Ground-state bootstrap of coupled anharmonic modes

On the whole of ℝ², with ħ = 1, H = ½(p_x² + p_y²) + V and
  V = 2x² + 0.1x⁴ + 0.5y² + y⁴ + 0.5xy + 2y³.
Bound the ground energy E₀ on both sides.

Bounds, including derived ones, are rounded outwards (lower ones down, upper ones up). Widths, growth factors and percentages come from the printed numbers, and keep two significant digits.

The partial derivatives of V are
  V_x = 0.4x³ + 4x + 0.5y
  V_y = 4y³ + 6y² + 0.5x + y
Stationarity, ⟨[H, O]⟩ = 0, gives
  O = xp_x: ⟨p_x²⟩ = 0.4⟨x⁴⟩ + 4⟨x²⟩ + 0.5⟨xy⟩
  O = yp_y: ⟨p_y²⟩ = 4⟨y⁴⟩ + 6⟨y³⟩ + 0.5⟨xy⟩ + ⟨y²⟩
  O = p_x: 0.4⟨x³⟩ + 4⟨x⟩ + 0.5⟨y⟩ = 0
  O = p_y: 4⟨y³⟩ + 6⟨y²⟩ + 0.5⟨x⟩ + ⟨y⟩ = 0
So E₀ = ⟨ε⟩, with ε = 0.3x⁴ + 3y⁴ + 5y³ + 4x² + xy + y².

Every state has ⟨O†O⟩ ≥ 0, and the ground state also has ⟨O†[H, O]⟩ ≥ 0, as O cannot lower its energy. For O = ∂_x + W, with a polynomial W, these are ⟨P⟩ ≥ 0 and ⟨N⟩ ≥ 0, where
  P = xV_x + W² − W_x, N = ½V_xx − 2WV_x + 0.5|∇W|², and likewise in the other variables.

From below:
  O = ∂_x + 2x + 0.2y: P₁ = 0.4x⁴ + 8x² + 1.3xy + 0.04y² − 2
  O = ∂_y + 0.6 + 0.2x + 0.2y − 0.5y²: P₂ = 4.25y⁴ − 0.2xy² + 5.8y³ + 0.04x² + 0.58xy + 0.44y² + 0.24x + 1.24y + 0.16
  ε − 0.5P₁ − 0.5P₂ = 0.1x⁴ + 0.875y⁴ + 0.1xy² + 2.1y³ − 0.02x² + 0.06xy + 0.76y² − 0.12x − 0.62y + 0.92
This equals 0.77 + vᵀGv, where the positive pivots of G's Gaussian elimination show that it is a sum of squares:
  v = (y², x², y, x, 1), G = [0.875, 0, 1.05, 0.05, −0.27; 0, 0.1, 0, 0, −0.048; 1.05, 0, 1.3, 0.03, −0.31; 0.05, 0, 0.03, 0.076, −0.06; −0.27, −0.048, −0.31, −0.06, 0.15], pivots ≈ 0.88, 0.10, 0.040, 0.051, 0.016
Hence E₀ ≥ 0.77.

From above:
  O = ∂_x + 2.1x: N₃ = −1.68x⁴ − 16.2x² − 2.1xy + 4.205
  O = ∂_y + 2.4y: N₄ = −19.2y⁴ − 28.8y³ − 2.4xy + 1.2y² + 6y + 3.38
  −ε − 0.24N₃ − 0.19N₄ − 0.04V_x + 0.36V_y = 0.1032x⁴ + 0.648y⁴ − 0.016x³ + 1.912y³ − 0.112x² − 0.04xy + 0.932y² + 0.02x − 0.8y − 1.6514
This equals −1.82 + vᵀGv:
  v = (y², x², y, x, 1), G = [0.648, 0, 0.956, 0, −0.26; 0, 0.1032, 0, −0.008, −0.062; 0.956, 0, 1.452, −0.02, −0.4; 0, −0.008, −0.02, 0.012, 0.01; −0.26, −0.062, −0.4, 0.01, 0.1686], pivots ≈ 0.65, 0.10, 0.042, 0.0018, 0.016
Hence E₀ ≤ 1.82.

Give weight 1 to x and y and weight 2 to each momentum. Both conditions, for all O up to a total weight, and stationarity, for products of two such O, form a semidefinite program in the moments. Its least and greatest ⟨H⟩ bound E₀, and its duals are checked exactly. The width between the bounds is relative to the zero-point energy, E₀ − min V ≈ 1.94.

constraints | free moments | lower | upper | width | seconds
⟨V⟩ with position moments only | 14 | −0.7472 | none | — | 0.01
weight 2, without ⟨O†[H, O]⟩ ≥ 0 | 11 | 0.86 | none | — | 0.02
weight 2 (8 operators) | 17 | 0.86 | 1.64 | 0.40 | 0.04
weight 3 (16 operators) | 35 | 1.184 | 1.263 | 0.041 | 0.1
weight 4 (30 operators) | 52 | 1.196291 | 1.1991 | 0.0014 | 0.5
weight 5 (50 operators) | 85 | 1.19637541 | 1.19637642 | 5.2×10⁻⁷ | 3
weight 6 (80 operators) | 115 | 1.19637562 | 1.19637563 | 5.2×10⁻⁹ | 11

Trial states give E₀ ≤ 1.2025 (Hartree product) and E₀ ≤ 1.19637563 (44 oscillator states a variable). The bootstrap's upper bound passes the first at weight 4.

With constraints left out at weight 4, each bound's distance from the opposite end of the best interval, [1.19637562, 1.19637563], grows by the factor in brackets:

restriction | lower | upper
no product of two momenta | 1.19575 (×7.4) | 1.2011 (×1.7)
no O above weight 2 mixes variables | 1.19625 (×1.5) | 1.2002 (×1.4)
⟨O†[H, O]⟩ ≥ 0 only to weight 3, stationarity kept | 1.1906 (×68) | 1.261 (×24)
⟨O†O⟩ only to weight 3 | 1.1917 (×55) | 1.237 (×15)
no O of weight 4 acts on y | 1.184 (×150) | 1.256 (×22)

The same constraints bound other means. The further columns are uncertified.

mean of | certified at weight 4 | a loose optimum at weight 2, without ⟨O†[H, O]⟩ ≥ 0 | Hartree product state
x | [0.09355, 0.09413] | 0.069 | 0.094
y | [−0.8079, −0.8029] | −0.59 | −0.81
x² | [0.25219, 0.25228] | 0.26 | 0.25
y² | [0.9945, 0.9999] | 0.99 | 1.00
xy | [−0.10015, −0.09945] | −0.097 | −0.076
x⁴ | [0.18837, 0.18850] | 0.071 | 0.19
p_x² | [1.03439, 1.03444] | 1.01 | 1.04

The covariance of x and y is in [−0.0251, −0.0234], so they are anticorrelated. A Gaussian with variances 0.24 and 0.31, centred at (0.09, −0.77), gives E₀ ≤ 1.2529, above the best upper bound by 2.9% of the zero-point energy. The harmonic approximation min V + ½Σω, with min V ≈ −0.747 and ω ≈ 1.98, 2.50, gives 1.493, which is provably too high.